Choosing moments to bound the energy of the cinnamyl radical in the Hubbard model

The molecule is C₉H₉, with the SMILES [CH2]C=Cc1ccccc1. Its nine carbons, numbered in that order, have one π orbital each, and the nine bonds are 1–2–…–9 and 4–9. The Hamiltonian is H = −t Σ hᵢⱼ + U Σ nᵢ↑nᵢ↓, where hᵢⱼ = Σσ (c†ᵢσ cⱼσ + h.c.) hops along a bond. Here t = 1 and U = 4, so energies are in units of t.

E₀ is the lowest energy of this finite lattice model with nine π electrons. Which of nine families of constraints raise a lower bound on it most cheaply?

Bounds are rounded outwards (lower ones down, upper ones up), and in the table of candidates, shares between 1.5% and 2% are rounded down. Unless stated otherwise, gaps and percentages come from the printed numbers.

The Hückel levels are ±2.149, ±1.543, ±1 (twice) and 0, so nine free electrons leave an open shell, with one in the orbital at 0, at a total of −11.38. With the interaction, the best determinant found gives E₀ ≤ −4.2147, and a Lanczos vector of spin 1/2 over 15,876 determinants gives E₀ ≤ −5.2303. Their difference, 1.0156, serves as the correlation energy.

A ground state chosen with total Sᶻ = ½ makes the matrix ⟨A†B⟩ positive semidefinite for A, B in any list of operators, and has ⟨A†(Σnᵢ − 9)⟩ = ⟨A†(Sᶻ − ½)⟩ = 0, so the least ⟨H⟩ under these conditions is a lower bound. The first list has 1, cᵢσ, nᵢ, nᵢ↑nᵢ↓, cᵢ↑cᵢ↓, the spins Sᵢ and their adjoints. Averaging over particle–hole conjugation and the symmetry (5↔9, 6↔8) leaves 204 unknown moments, and the bound is −11.3847, which up to rounding is no better than dropping the interaction. No state has the optimal moments found. They make atom 2 empty, single and double with probabilities p₀ = 0.000, p₁ = 1.000 and p₂ = 0.000, for which Cauchy–Schwarz limits √(⟨h₁₂⟩² + ⟨h₂₃⟩²) to √(8p₁)(√p₀ + √p₂) = 0.00, yet they have √(1.550² + 1.195²) = 1.96.

At atom 4 the equations of motion are
  [c₄↑, H] = −c₃↑ − c₅↑ − c₉↑ + 4n₄↓c₄↑,
  [n₄↓c₄↑, H] = 4n₄↓c₄↑ − (n₄↓c₃↑ − S⁻₄c₃↓ + c†₃↓c₄↑c₄↓) − (n₄↓c₅↑ − S⁻₄c₅↓ + c†₅↓c₄↑c₄↓) − (n₄↓c₉↑ − S⁻₄c₉↓ + c†₉↓c₄↑c₄↓).
They suggest some of these nine candidates, each taken together with adjoints, spin-rotated images and i ↔ j:
- Hubbard operators: nᵢ↓cᵢ↑ on the 9 atoms
- bond hops: c†ᵢσ cⱼσ′ on the 9 bonds
- spin-dressed electrons: Sᶻᵢcⱼ↑ + S⁻ᵢcⱼ↓ on the 9 bonds
- pair-dressed holes: c†ⱼ↓cᵢ↑cᵢ↓ on the 9 bonds
- spin-3/2 operators: S⁺ᵢcⱼ↓ on the 9 bonds
- exchange operators: Sᵢ·Sⱼ on the 9 bonds
- distant spin dressings: Sᶻᵢcₖ↑ + S⁻ᵢcₖ↓ on the 10 pairs i, k two bonds apart
- distant pair dressings: c†ₖ↓cᵢ↑cᵢ↓ on the 10 pairs i, k two bonds apart
- three-site density matrices: ρ ⪰ 0 on the 10 connected triples

Each round tries every candidate left. The table gives the share of the remaining gap that it closes, and in brackets the moments that it adds. Of those that close at least 2% and a third of the round's largest share, the best per added moment is kept. A row ends when its family is kept. We stop after six rounds. Figures for sets whose bounds aren't printed use unrounded values.

candidate | round 1 | round 2 | round 3 | round 4 | round 5 | round 6
Hubbard operators | 89% (70)
bond hops | 86% (268) | 4% (256) | 12% (225) | 1% (189) | 3% (156) | 3% (156)
spin-dressed electrons | 0% (178) | 53% (232)
pair-dressed holes | 53% (155) | 8% (215) | 4% (340) | 3% (460) | 22% (379)
spin-3/2 operators | 0% (259) | 1.9% (313) | 23% (376) | 5% (454) | 6% (416) | 6% (524)
exchange operators | 0% (93) | 0% (93) | 0.2% (93) | 0.2% (81) | 0% (62) | 0% (62)
distant spin dressings | 0% (184) | 22% (241) | 38% (409)
distant pair dressings | 3% (171) | 3% (235) | 3% (398) | 3% (519) | 5% (476) | 12% (545)
three-site density matrices | 82% (573) | 25% (536) | 24% (455) | 6% (419)

round | added | moments | largest block | seconds for the kept set | E₀ ≥ | gap/correlation energy
1 | Hubbard operators | 274 | 14 | 0.1 | −5.9257 | 68%
2 | spin-dressed electrons | 506 | 26 | 0.4 | −5.5560 | 32%
3 | distant spin dressings | 915 | 38 | 1.0 | −5.4313 | 20%
4 | three-site density matrices | 1334 | 38 | 4.3 | −5.4192 | 19%
5 | pair-dressed holes | 1713 | 50 | 5.6 | −5.3775 | 14%
6 | distant pair dressings | 2258 | 62 | 11 | −5.3602 | 13%

The spin-dressed electrons work together with the Hubbard operators: they raise the bound by under 0.001 in round 1, but by 0.3697 in round 2. Once the Hubbard operators are in, the gain from bond hops falls from 5.300 to 0.028. Leaving one family out of the final set multiplies its gap by 2.8 (Hubbard operators), 1.91 (spin-dressed electrons), 1.34 (distant spin dressings), 1.22 (three-site density matrices), 1.38 (pair-dressed holes) and 1.13 (distant pair dressings).

Here are some uncertified moments of the optima found, beside the symmetry-averaged trial state's. Spin correlations are left out where the energy needn't fix them yet.

moment | round 1 | round 2 | round 6 | trial state
⟨n₁↑n₁↓⟩ | 0.055 | 0.060 | 0.062 | 0.063
⟨n₂↑n₂↓⟩ | 0.102 | 0.100 | 0.101 | 0.102
⟨n₃↑n₃↓⟩ | 0.082 | 0.088 | 0.090 | 0.088
⟨n₄↑n₄↓⟩ | 0.116 | 0.120 | 0.125 | 0.129
⟨n₅↑n₅↓⟩ | 0.088 | 0.097 | 0.104 | 0.108
⟨n₆↑n₆↓⟩ | 0.095 | 0.102 | 0.106 | 0.111
⟨n₇↑n₇↓⟩ | 0.093 | 0.099 | 0.104 | 0.109
⟨h₁₂⟩ | 1.143 | 1.097 | 1.103 | 1.131
⟨h₂₃⟩ | 1.027 | 1.001 | 0.957 | 0.934
⟨h₃₄⟩ | 0.891 | 0.841 | 0.824 | 0.767
⟨h₄₅⟩ | 0.946 | 0.937 | 0.941 | 0.951
⟨h₅₆⟩ | 1.066 | 1.074 | 1.077 | 1.075
⟨h₆₇⟩ | 1.046 | 1.029 | 1.022 | 1.031
⟨S₁·S₂⟩ | – | −0.425 | −0.423 | −0.438
⟨S₂·S₃⟩ | – | −0.360 | −0.320 | −0.302
⟨S₃·S₄⟩ | – | −0.255 | −0.226 | −0.193
⟨S₄·S₅⟩ | – | −0.308 | −0.262 | −0.263
⟨S₅·S₆⟩ | – | −0.389 | −0.354 | −0.342
⟨S₆·S₇⟩ | – | −0.364 | −0.322 | −0.318

With the multipliers checked in interval arithmetic, the families kept give −5.3602 ≤ E₀ ≤ −5.2303. For other values of U, here is the bracket with the first list and Hubbard operators, and the share of it that one more family closes.

U | 1 | 2 | 8 | 16
E₀ ≤ | −9.365 | −7.668 | −2.952 | −1.533
E₀ ≥ | −9.467 | −7.990 | −3.716 | −2.032
bond hops | 2% | 5% | 2% | 2%
spin-dressed electrons | 54% | 57% | 52% | 55%
pair-dressed holes | 16% | 12% | 5% | 3%
spin-3/2 operators | 4% | 3% | 1% | 1%
exchange operators | 0% | 0% | 0% | 0%
distant spin dressings | 31% | 28% | 16% | 8%
distant pair dressings | 13% | 7% | 1% | 0.1%
three-site density matrices | 22% | 24% | 36% | 50%